A correlation in the Ising antiferromagnet on the CdSO₄ net

The infinite CdSO₄ net has sites A and B in each cell (x,y,z). The bonds are A–A(0,1,0), A–B, A–B(0,0,−1), B–B(1,0,0) and their translates, where a bare letter means cell 0. Each site has a spin + or −, and δᵢⱼ is 1 for equal spins and 0 otherwise. The Boltzmann weight has a factor (2/3)^δᵢⱼ for each bond. Up to a shift of the energy's zero, that is H = −ΣJσᵢσⱼ with βJ = −0.203. Bound ⟨δᵢⱼ⟩ on sites A and A(0,1,0), averaged over the lattice's symmetries, in any periodic Gibbs state.

Bounds are rounded outwards (lower ones down, upper ones up), and the gaps between them come from the printed numbers.

Averaging over lattice symmetries and reversing all spins keeps a state Gibbs. In a Gibbs state any finite set of free sites has Boltzmann probabilities given its boundary (the Dobrushin–Lanford–Ruelle equations), but the boundary's distribution is unknown. So any quantity's average lies between its least and greatest conditional mean, and terms that average to zero by symmetry may be added to it first. The tables give these conditional means, with one boundary state for each distinct row of means, and in each ⟨X⟩ is the wanted average.

Let site 0 = A be free, with the boundary 1 = A(0,1,0), 2 = A(0,−1,0), 3 = B, 4 = B(0,0,−1). Take X = (δ₀₁ + δ₀₂)/2.
boundary | odds +:− | X
++++ | 16:81 | 16/97
+++− | 4:9 | 4/13
++−− | 1:1 | 1/2
X is least at ++++, so ⟨X⟩ ≥ 16/97. X is greatest at ++−−, so ⟨X⟩ ≤ 1/2.

Let sites 0 = A and 1 = A(0,1,0) be free, with the boundary 2 = A(0,−1,0), 3 = B, 4 = B(0,0,−1), 5 = A(0,2,0), 6 = B(0,1,0), 7 = B(0,1,−1). Take X = δ₀₁ and Y = (δ₀₂ + δ₁₅)/2. By symmetry ⟨X⟩ = ⟨Y⟩.
boundary | odds ++:+−:−+:−− | X | Y | X + (4/11)(X − Y) | X − (3/10)(X − Y)
++++++ | 64:324:324:729 | 0.55031 | 0.26926 | 0.653 | 0.466
+++++− | 16:36:81:81 | 97/214 | 149/428 | 0.492 | 0.422
++++−− | 16:16:81:36 | 52/149 | 129/298 | 0.318 | 0.374
+++−++ | 16:36:81:81 | 97/214 | 169/428 | 0.475 | 0.436
+++−+− | 16:16:81:36 | 52/149 | 42/149 | 0.373 | 0.329
+++−−− | 144:64:729:144 | 0.2664 | 0.1924 | 0.2933 | 0.244
++−++− | 4:9:9:9 | 13/31 | 13/31 | 0.419 | 0.419
++−+−− | 4:4:9:4 | 8/21 | 1/2 | 0.338 | 0.417
++−−++ | 4:9:9:9 | 13/31 | 1/2 | 0.390 | 0.444
++−−+− | 4:4:9:4 | 8/21 | 8/21 | 0.381 | 0.381
+−−+−− | 9:9:9:4 | 13/31 | 18/31 | 0.361 | 29/62
+−−−++ | 4:9:4:4 | 8/21 | 13/21 | 0.294 | 0.452
X + (4/11)(X − Y) is least at +++−−−, so ⟨X⟩ ≥ 0.2933. X − (3/10)(X − Y) is greatest at +−−+−−, so ⟨X⟩ ≤ 29/62.

Using every such identity gives a linear program for the boundary states' probabilities. Each row below adds one set of free sites, which replaces any that it contains. Gaps are relative to |⟨δᵢⱼ⟩ − 1/2|, the distance from random states, which is 0.105 at the last row's midpoint.
region added | unknowns | ⟨δᵢⱼ⟩ ≥ | ⟨δᵢⱼ⟩ ≤ | gap | time
each single site | 5 | 0.164 | 0.500 | 320% | 0.02 s
A, A(0,1,0) | 14 | 0.293 | 0.468 | 167% | 0.02 s
B(0,0,−1), A | 26 | 0.321 | 0.446 | 119% | 0.04 s
A, A(0,1,0), A(0,2,0) | 56 | 0.337 | 0.432 | 90% | 0.06 s
B(0,0,−1), A, A(0,1,0) | 140 | 0.361 | 0.422 | 58% | 0.2 s
A, A(0,1,0), A(0,2,0), A(0,3,0) | 248 | 0.365 | 0.420 | 52% | 0.3 s
A, B, A(0,1,0), A(0,0,1), A(0,1,1) | 560 | 0.374 | 0.416 | 40% | 1 s
A, B, A(0,1,0), B(0,1,0), A(0,0,1), A(0,1,1) | 528 | 0.376 | 0.415 | 37% | 2 s

In row 6, the range is [0.297, 0.513] from one region and its own symmetries alone, the same with identities between single sites and [0.364, 0.421] with those between pairs. With the weight (2/3)^(δᵢⱼ) changed to w^(δᵢⱼ), row 6 gives [0.035, 0.402] at w = 1/3, [0.191, 0.399] at w = 1/2, [0.438, 0.449] at w = 4/5 and [0.465, 0.468] at w = 7/8.